How many s, p, d and f electrons does Sn¹¹⁺ have?

Sn¹¹⁺ (yttrium-like tin) has 39 electrons and a fixed nucleus, with H = Σᵢ(−½∇ᵢ² − 50/rᵢ) + W (continuum, nonrelativistic, atomic units), where W sums 1/rᵢⱼ over 741 pairs. Let n count the electrons with orbital angular momentum l. Bound ⟨n⟩ in an exact ground state, of energy E.

Bounds are rounded outwards (lower ones down, upper ones up). The gap and percentages come from the printed numbers.

The Hartree–Fock determinant [Kr] 4d³ ⁴F gives E ≤ −5983. So for any number t, a lower bound L on H + tn gives, in the ground state, t⟨n⟩ ≥ L − E ≥ L + 5983. Smearing the 39 electrons to Gaussians of width s lowers their repulsion, and their difference from a screening charge (charges q shaped like exp(−r²/a²)) has a positive Coulomb energy. Dropping that square gives Onsager's inequality W ≥ Σᵢu(rᵢ) − D, with u(r) = maxₛ[Σq erf(r/√(a² + s²))/r − 1/(√(2π)s)] and D = ΣΣqq′/√(π(a² + a′²)). That leaves independent electrons, whose lowest levels we add up. At t = 0, (q, a) = (1.7, 0.03), (6.2, 0.088), (17.1, 0.25), (13.9, 0.69) gives D ≤ 2044.46 (the unrounded sum of self-energies near 38.4, 174, 467, 112 and cross terms near 128, 130, 38.6, 451, 140, 365). At a few radii, with one term for each Gaussian and the smeared electron's self-energy last, adding the terms as rounded:

r | best s | u(r) | screened charge 50 − ru
0.02 | 0.022 | 47 + 76 + 77 + 23 − 18 = 205 | 45.9
0.05 | 0.031 | 30.6 + 68.4 + 75.6 + 22.7 − 12.9 = 184.4 | 40.8
0.1 | 0.046 | 16.8 + 52.4 + 72.2 + 22.5 − 8.7 = 155.2 | 34.5
0.2 | 0.077 | 8.5 + 30.5 + 61.6 + 22.0 − 5.2 = 117.4 | 26.5
0.5 | 0.18 | 3.40 + 12.39 + 33.46 + 18.87 − 2.22 = 65.90 | 17.1
1 | 0.37 | 1.70 + 6.20 + 17.07 + 12.91 − 1.08 = 36.80 | 13.2
2 | 0.85 | 0.85 + 3.10 + 8.54 + 6.88 − 0.47 = 18.90 | 12.2

Lower bounds on the filled levels of −½∇² − 50/r + u are 1s² −1052.77, 2s² −165.66, 2p⁶ −156.63, 3s² −39.84, 3p⁶ −35.94, 3d¹⁰ −28.51, 4s² −13.13, 4p⁶ −11.70, 4d³ −9.16, so E ≥ −4081.00 − 2044.46 ≥ −6126. That gap, 143 or 2.4% of the upper bound's size, gets divided by t, so t can't be small, while a large t distorts the atom.

The term tn shifts every level of one l by t, so t > 0 bounds the count from below and t < 0 from above. Each time the screening is refitted and the levels are refilled. An l that the determinant leaves empty is only lowered. The table has the best t of a round series, and, if that gives information, a smaller and a larger one.

l | t | L | count
s | 70 | −5775 | ≥ 2.9
s | 150 | −5455 | ≥ 3.5
s | 300 | −5132 | ≥ 2.8
s | −15 | −6295 | ≤ 20.8
s | −30 | −6550 | ≤ 18.9
s | −70 | −7465 | ≤ 21.2
p | 15 | −5931 | ≥ 3.4
p | 30 | −5753 | ≥ 7.6
p | 70 | −5503 | ≥ 6.8
p | −15 | −6443 | ≤ 30.7
p | −30 | −6793 | ≤ 27.0
p | −70 | −8069 | ≤ 29.8
d | 15 | −5967 | ≥ 1.0
d | 30 | −5849 | ≥ 4.4
d | 70 | −5849 | ≥ 1.9
d | −15 | −6413 | ≤ 28.7
d | −30 | −6728 | ≤ 24.9
d | −70 | −7829 | ≤ 26.4
f | −15 | −6235 | ≤ 16.8
f | −30 | −6418 | ≤ 14.5
f | −70 | −7406 | ≤ 20.4

With the s levels raised by 150, (q, a) = (1.8, 0.031), (6.2, 0.091), (15.1, 0.24), (15.7, 0.69) gives D ≤ 1971.20 and, per electron, the lower bounds 1s² −906.31, 2p⁶ −159.57, 3p⁶ −37.94, 3d¹⁰ −30.64, 2s² −18.50, 4p⁶ −12.35, 4d⁷ −9.77, so H + tn ≥ −3483.57 − 1971.20 ≥ −5455. Compared with t = 0, the filling has 4 more in 4d, with 2 fewer in 3s and 2 fewer in 4s. Hence the s count is ≥ (−5455 + 5983)/150 ≥ 3.5.

With the p levels raised by 30, (q, a) = (1.8, 0.03), (6.5, 0.092), (16, 0.25), (14.5, 0.7) gives D ≤ 2005.52 and, per electron, the lower bounds 1s² −1053.93, 2s² −167.06, 2p⁶ −128.06, 3s² −40.94, 3d¹⁰ −29.71, 4s² −13.57, 4d¹⁰ −9.55, 3p⁵ −7.07, so H + tn ≥ −3747.31 − 2005.52 ≥ −5753. Compared with t = 0, the filling has 7 more in 4d, with 1 fewer in 3p and 6 fewer in 4p. Hence the p count is ≥ (−5753 + 5983)/30 ≥ 7.6.

With the d levels lowered by 30, (q, a) = (1.9, 0.031), (6.6, 0.094), (17.5, 0.26), (12.8, 0.75) gives D ≤ 2027.13 and, per electron, the lower bounds 1s² −1052.78, 2s² −166.03, 2p⁶ −156.98, 3d¹⁰ −59.07, 3s² −40.42, 4d¹⁰ −39.54, 3p⁶ −36.52, 5d −34.84, so H + tn ≥ −4700.40 − 2027.13 ≥ −6728. Compared with t = 0, the filling has 7 more in 4d and 1 more in 5d, with 2 fewer in 4s and 6 fewer in 4p. Hence the d count is ≤ (−6728 + 5983)/(−30) ≤ 24.9.

Taking the best rows, and that each count lies between 0 and 39:

l | determinant | certified
s | 2 + 2 + 2 + 2 | 3.5 to 18.9
p | 6 + 6 + 6 | 7.6 to 27.0
d | 10 + 3 | 4.4 to 24.9
f | 0 | 0.0 to 14.5

The lower bounds account for 15.5 of the 39 electrons, or 40%. The table shows a positive mean count for s, p and d, and leaves that open for f.